Weighted Anderson clusters for a spin-(1, ½, ½, ½, ½) Heisenberg strip with five sites, two triangles and one pentagon per cell

Each cell n ∈ ℤ has spins aₙ, bₙ, cₙ, dₙ and fₙ of lengths 1, ½, ½, ½ and ½ (ħ = 1), and

H = Σₙ [aₙ·bₙ + aₙ·cₙ + fₙ·aₙ₊₁ + aₙ·dₙ + dₙ·aₙ₊₁ + bₙ·dₙ + dₙ·bₙ₊₁ + cₙ·fₙ].

Bound the ground-state energy per cell, e, by sharing each coupling among its copies in a finite cluster, equally and then optimally.

Gaps come from the printed, rounded bounds.

If the translates of K add up to H, then e is at least K's lowest level. All bounds are verified and rounded outwards. On the consecutive sites a₁, b₁, c₁, d₁, f₁, a₂, b₂ (written a₁…b₂), equal shares give

K = (1/2) (a₁·b₁ + a₂·b₂) + a₁·c₁ + f₁·a₂ + a₁·d₁ + d₁·a₂ + b₁·d₁ + d₁·b₂ + c₁·f₁.

The sectors of K begin at −3.683 for total spin ½ (19 multiplets), −3.518 for 3/2 (24), −2.501 for 5/2 (16), −0.334 for 7/2 (6) and 3.25 for 9/2 (1). So e ≥ −3.683.

On a₁…c₂, equal shares give

K = (1/2) (a₁·b₁ + a₂·b₂ + a₁·c₁ + a₂·c₂) + f₁·a₂ + a₁·d₁ + d₁·a₂ + b₁·d₁ + d₁·b₂ + c₁·f₁.

The lowest sectors of K begin at −3.653 for total spin 0 (19 multiplets), −3.557 for 1 (43), −3.101 for 2 (40) and −2.371 for 3 (22). So e ≥ −3.653.

The lowest multiplet has ⟨a₁·b₁⟩ = −0.88 and ⟨a₂·b₂⟩ = −0.43; ⟨a₁·c₁⟩ = −0.62 and ⟨a₂·c₂⟩ = −0.89. To first order, moving part of a positive coupling to a copy with a higher mean raises the level. Optimizing and rounding gives

K = 0.45 a₁·b₁ + 0.55 a₂·b₂ + 0.65 a₁·c₁ + 0.35 a₂·c₂ + f₁·a₂ + a₁·d₁ + d₁·a₂ + b₁·d₁ + d₁·b₂ + c₁·f₁.

The lowest sectors of K begin at −3.612 for total spin 0, −3.567 for 1, −3.164 for 2 and −2.381 for 3. So e ≥ −3.612.

Matrix-product states of bond dimension χ give e ≤ −2.935 (χ = 2), −3.188 (χ = 4), −3.288 (χ = 8), −3.325 (χ = 16), −3.333 (χ = 32) and −3.334 (χ = 48). For 11 of the 24 clusters tried, picked by their results, the table has the lower bound with equal shares, that level's total spin, and the bound with optimized shares. A gap is the distance to −3.334 as a fraction of |e| ≈ 3.334.

cluster | spins | states | equal shares | total spin | gap | optimized | gap | time
a₁…b₂ | 7 | 288 | −3.683 | ½ | 10% | −3.683 | 10% | 0.02 s
a₁…c₂ | 8 | 576 | −3.653 | 0 | 9.6% | −3.612 | 8.3% | 0.06 s
b₁…f₂ | 9 | 768 | −3.892 | 0 | 17% | −3.748 | 12% | 0.03 s
a₁…d₂ | 9 | 1152 | −3.887 | ½ | 17% | −3.512 | 5.3% | 0.1 s
c₁…a₃ | 9 | 1152 | −3.882 | ½ | 16% | −3.621 | 8.6% | 0.07 s
d₁…b₃ | 9 | 1152 | −3.887 | ½ | 17% | −3.512 | 5.3% | 0.1 s
f₁…c₃ | 9 | 1152 | −3.623 | ½ | 8.7% | −3.523 | 5.7% | 0.06 s
a₁…f₂ | 10 | 2304 | −4.101 | 0 | 23% | −3.499 | 4.9% | 0.2 s
c₁…c₃ | 11 | 4608 | −3.937 | ½ | 18% | −3.486 | 4.6% | 0.9 s
a₁…b₃ | 12 | 13824 | −3.596 | ½ | 7.9% | −3.418 | 2.5% | 0.7 s
c₁…f₃ | 13 | 18432 | −3.597 | ½ | 7.9% | −3.446 | 3.4% | 1 s

So −3.418 ≤ e ≤ −3.334. The lower bound comes from the row a₁…b₃, by a separate certificate that is not printed. Optimized, a₁…d₂ already beats the −3.596 of twelve spins with equal shares. The cluster b₁…f₂, which cuts a₁·b₁, a₁·c₁, a₁·d₁, d₀·b₁ on the left and f₂·a₃, d₂·a₃, d₂·b₃ on the right, leaves an optimized gap of 0.414, which is 2.3 times the 0.178 of a₁…d₂, which cuts f₀·a₁, d₀·a₁, d₀·b₁ on the left and d₂·a₃, d₂·b₃, c₂·f₂ on the right.

On a₁…b₃, the rounded shares below, listed from left to right, prove e ≥ −3.421. This cluster's −3.418 in the table above uses the shares before rounding. At the optimum, some state of the lowest level gives all copies of a term one mean. The means are uncertified.

term | copies' means at equal shares | new shares | common mean at the optimum | trial state
aₙ·bₙ | −0.94, 0.24, −0.94 | 0.12, 0.76, 0.12 | −0.280 | −0.250
aₙ·cₙ | −0.90, −0.73 | 0.23, 0.77 | −0.790 | −0.803
fₙ·aₙ₊₁ | −0.73, −0.90 | 0.77, 0.23 | −0.790 | −0.791
aₙ·dₙ | −0.13, −0.61 | 0.31, 0.69 | −0.392 | −0.253
dₙ·aₙ₊₁ | −0.61, −0.13 | 0.69, 0.31 | −0.392 | −0.420
bₙ·dₙ | −0.01, −0.45 | 0.33, 0.67 | −0.246 | −0.345
dₙ·bₙ₊₁ | −0.45, −0.01 | 0.67, 0.33 | −0.246 | −0.216
cₙ·fₙ | −0.21, −0.21 | 0.5, 0.5 | −0.281 | −0.257

With coupling J on cₙ·fₙ, the cluster a₁…c₂ has these rounded best shares. The upper bounds use χ ≤ 16.

J | equal-share bound | shares of aₙ·bₙ | aₙ·cₙ | e ≥ | e ≤
0.25 | −3.538 | 0.42, 0.58 | 0.42, 0.58 | −3.499 | −3.227
0.5 | −3.552 | 0.42, 0.58 | 0.48, 0.52 | −3.515 | −3.242
1.5 | −3.861 | 0.5, 0.5 | 0.75, 0.25 | −3.783 | −3.504
2 | −4.145 | 0.5, 0.5 | 1, 0 | −4.008 | −3.761